10 to 64 fermions held together by gravity in two dimensions

N identical fermions move in the two-dimensional continuum at zero total momentum, with H = Σpᵢ²/2m + Σv(rᵢⱼ) over all pairs and v(r) = −1/r. Units are ħ = m = 1. They have four spin states. Bound the bottom E of the spectrum when these hold 3 + 3 + 2 + 2, 7 + 7 + 3 + 1 or 21 + 20 + 20 + 3 particles.

Bounds are rounded outwards (lower ones down, upper ones up), with each boson energy in the summary rounded up. Gaps come from the printed numbers.

Pairs. At zero total momentum H is the sum over pairs of ap² + v with a = 2/N (Hall–Post), so an even pair is above that operator's lowest even level, and an odd pair above its lowest odd one (0 if there is none). Even pairs outnumber odd ones by at most Σ(column − row) over the Young diagram whose columns are the spin populations.
Stars. H is also half the sum, over each choice of a central particle, of the others moving independently around it in ap² + v with a = 1/(N − 1) (Lévy-Leblond). They must fill its levels by Pauli's rule. Let Fₙ be the sum of the lowest n states; labels such as 1p count the levels within a partial wave. A spin state with n particles then contributes [(N − n)Fₙ + nFₙ₋₁]/2.
Upper bounds come from determinants of oscillator orbitals, the lowest being exp(−r²/2s), filled in the order x, y, xx, xy, …. With Q quanta, their internal kinetic energy is (Q + (N − 1))/2s, and their potential energy is a sum of Talmi integrals Iₖ, the means of v in the densities r²ᵏ exp(−r²/2s). As v is concave in r², any tangent α + λr² lies above it, and that solvable problem bounds E from the same side (envelope theory).

N = 3 + 3 + 2 + 2. At a = 1/5 the even and odd levels are −5 and −5/9. The diagram gives 5, so at least 20 of the 45 pairs are odd, and E ≥ 25 × (−5) + 20 × (−5/9) ≥ −136.2. At a = 1/9 the lowest states are at or above −9 (1s) and −1 (2s, 1p ×2), so E ≥ 7 F₃ + 11 F₂ + 2 F₁ = 7 × (−11) + 11 × (−10) + 2 × (−9) ≥ −205.0. The determinant has Q = 6 and ⟨H⟩ = 7.5/s + (87/4)I₀ + (33/2)I₁ + (27/4)I₂. At s = 0.135, I₀, I₁, … ≈ −3.411, −1.706, −1.279, so ⟨H⟩ ≈ 55.6 − 111.0 and E ≤ −55.4. The tangent at r = 1.11 has α ≈ −1.351 and λ ≈ 0.3656, so E ≤ 45α + 15√(20λ) ≤ −20.2.

N = 7 + 7 + 3 + 1. At a = 1/9 the even and odd levels are −9 and −1. The diagram gives −29, so at least 91 of the 153 pairs are odd, and E ≥ 62 × (−9) + 91 × (−1) ≥ −649. At a = 1/17 the lowest states are at or above −17 (1s), −17/9 (2s, 1p ×2) and −17/25 (3s, 2p ×2), so E ≥ 11 F₇ + 7 F₆ + 7.5 F₃ + 1.5 F₂ + 8.5 F₁ = 11 × (−1853/75) + 7 × (−1802/75) + 7.5 × (−187/9) + 1.5 × (−170/9) + 8.5 × (−17) ≥ −769. The determinant has Q = 24 and ⟨H⟩ ≈ 20.5/s − 112.91/√s. At s = 0.132, ⟨H⟩ ≈ 155.3 − 310.8 and E ≤ −155. The tangent at r = 1.29 has α ≈ −1.163 and λ ≈ 0.2329, so E ≤ 153α + 41√(36λ) ≤ −59.

N = 21 + 20 + 20 + 3. At a = 1/32 the even and odd levels are −32 and −32/9. The diagram gives −524, so at least 1270 of the 2016 pairs are odd, and E ≥ 746 × (−32) + 1270 × (−32/9) ≥ −28388. At a = 1/63 the lowest states are at or above −63 (1s), −7 (2s, 1p ×2), −63/25 (3s, 2p ×2, 1d ×2), −9/7 (4s, 3p ×2, 2d ×2, 1f ×2) and −7/9 (5s, 4p ×2, 3d ×2), so E ≥ 21.5 F₂₁ + 54.5 F₂₀ + 20 F₁₉ + 30.5 F₃ + 1.5 F₂ = 21.5 × (−4927/45) + 54.5 × (−4892/45) + 20 × (−1619/15) + 30.5 × (−77) + 1.5 × (−70) ≥ −12891. The determinant has Q = 202 and ⟨H⟩ ≈ 132.5/s − 1128.26/√s. At s = 0.0552, ⟨H⟩ ≈ 2400.4 − 4802.2 and E ≤ −2401. The tangent at r = 1.11 has α ≈ −1.3514 and λ ≈ 0.36560, so E ≤ 2016α + 265√(128λ) ≤ −911.

Summary. The first bound puts every pair in the even level. The gap is between the best lower bound and the upper one, relative to the size of the lower bound.
N | no Pauli rule | parity | stars | upper bound | gap
3 + 3 + 2 + 2 | −225.0 | −136.2 | −205.0 | −55.4 | 59% (parity)
7 + 7 + 3 + 1 | −1377 | −649 | −769 | −155 | 76% (parity)
21 + 20 + 20 + 3 | −64512 | −28388 | −12891 | −2401 | 81% (stars)
Subtracting the energy of a Gaussian state of as many bosons proves that antisymmetry costs at least −136.2 + 176.7 = 40.5 for N = 10, −649 + 1081 = 432 for N = 18 and −12891 + 50667 = 37776 for N = 64.